A Landau-level droplet of five bosons at L = 18 with Gaussian repulsion: bounds from smaller clusters

Five bosons in the plane are restricted to one Landau level, with orbitals of angular momentum 0, 1, 2, … and total angular momentum L = 18, which leaves 141 states. A pair of relative angular momentum m (even) has the energy V_m = (9/10)^m, as for a Gaussian potential in the lowest level. Bound the least interaction energy E.

After allowing for any numerical error, bounds are rounded outwards (lower ones down, upper ones up), the certificate's constant down, and the first term of each S(x) up. Gaps come from the printed numbers.

The energy is Σ V_m n_m, where n_m ≥ 0 is the mean number of pairs with that m, so conditions on the n_m bound it from below. The m of the 10 pairs sum to 5/2 times the part of L that isn't in the centre of mass, so Σ m n_m ≤ 5·18/2 = 45, a mean m ≤ 9/2. The optimum, on the convex hull of V_m, is n₄ = 7.5 and n₆ = 2.5, with V₄ = 0.6561 and V₆ ≈ 0.5314, so E ≥ 7.5·0.6561 + 2.5·0.5314 → 6.249.

The guiding-centre structure factor at wave number √x is a mean square. Averaged over directions, that says S(x) = 2.5 exp(x/2) + Σ n_m L_m(x) ≥ 0, with Laguerre's L_m. With the first term rounded up, that optimum has S(0.7) ≈ 3.55 + 7.5·(−0.549) + 2.5·(−0.527) ≈ −1.9. Imposing it at 19 points up to x = 5 gives 6.361, at n₀ ≈ 1.18, n₄ ≈ 3.96 and n₆ ≈ 4.86 (rounded afterwards). The rounded certificate is V_m ≥ 0.94047 − 0.063 m + 0.059 L_m(0.7) for m = 0, 2, …, 18, so E ≥ 10·0.94047 − 0.063·45 − 0.059·3.55 ≥ 6.360. The unrounded certificate, which isn't printed, proves the stronger 6.361.

Clusters give another bound. Let e_k(M) be the least energy of k particles with angular momentum M. Any k of the five have the same energy per pair as the whole, and a mean internal M ≤ 18(k − 1)/4, so the lower convex hull of e_k over all M ≤ 18 bounds that energy. Only M near the mean are listed, but the hull also takes in the others, bounded by diagonalization or by the hull for k − 1.
k = 3, mean M ≤ 9: for M = 4 to 14, e₃ ≥ 2.4706, 2.3484, 2.2052, 2.1562, 2.0283, 1.8906, 1.8745, 1.7533, 1.6209, 1.6209, 1.5152. The hull rests on M = 9, so E ≥ (10/3)·1.8906 ≥ 6.302.
k = 4, mean M ≤ 27/2: for M = 9 to 18, e₄ ≥ 4.4695, 4.3241, 4.1853, 4.032, 3.9438, 3.8177, 3.6907, 3.5473, 3.4957, 3.3779. The hull rests on M = 12 and 16, so E ≥ (10/6)·[(5/8)·4.032 + (3/8)·3.5473] ≥ 6.417.

From above, the best single configuration, in the orbitals 3⁴ 6¹ (exponents are occupations), has n₀, n₂, …, n₁₄ ≈ 3.19, 1.13, 1.50, 2.88, 1.31, 0, 0, 0 and, from all its unrounded n_m, E ≤ 7.176. Diagonalization gives 1.48, 1.23, 2.34, 3.73, 0.78, 0.36, 0.07, 0.003 and E ≤ 6.478.
bound | largest matrix | E ≥ | gap/6.478 | time
pairs | 1 | 6.249 | 3.5% | –
pairs and S(x) | 1 | 6.361 | 1.8% | 2 ms
k = 3 | 24 | 6.302 | 2.7% | 10 ms
k = 4 | 84 | 6.417 | 0.94% | 10 ms

For L = 15 to 20, the best of these methods, rerun at each L, put E in [6.894, 6.928], [6.719, 6.799], [6.568, 6.640], [6.417, 6.478], [6.265, 6.344], [6.114, 6.174]. So it falls strictly on reaching L = 16, 17, 18, 19 and 20, where the lowest state can't be a centre-of-mass excitation.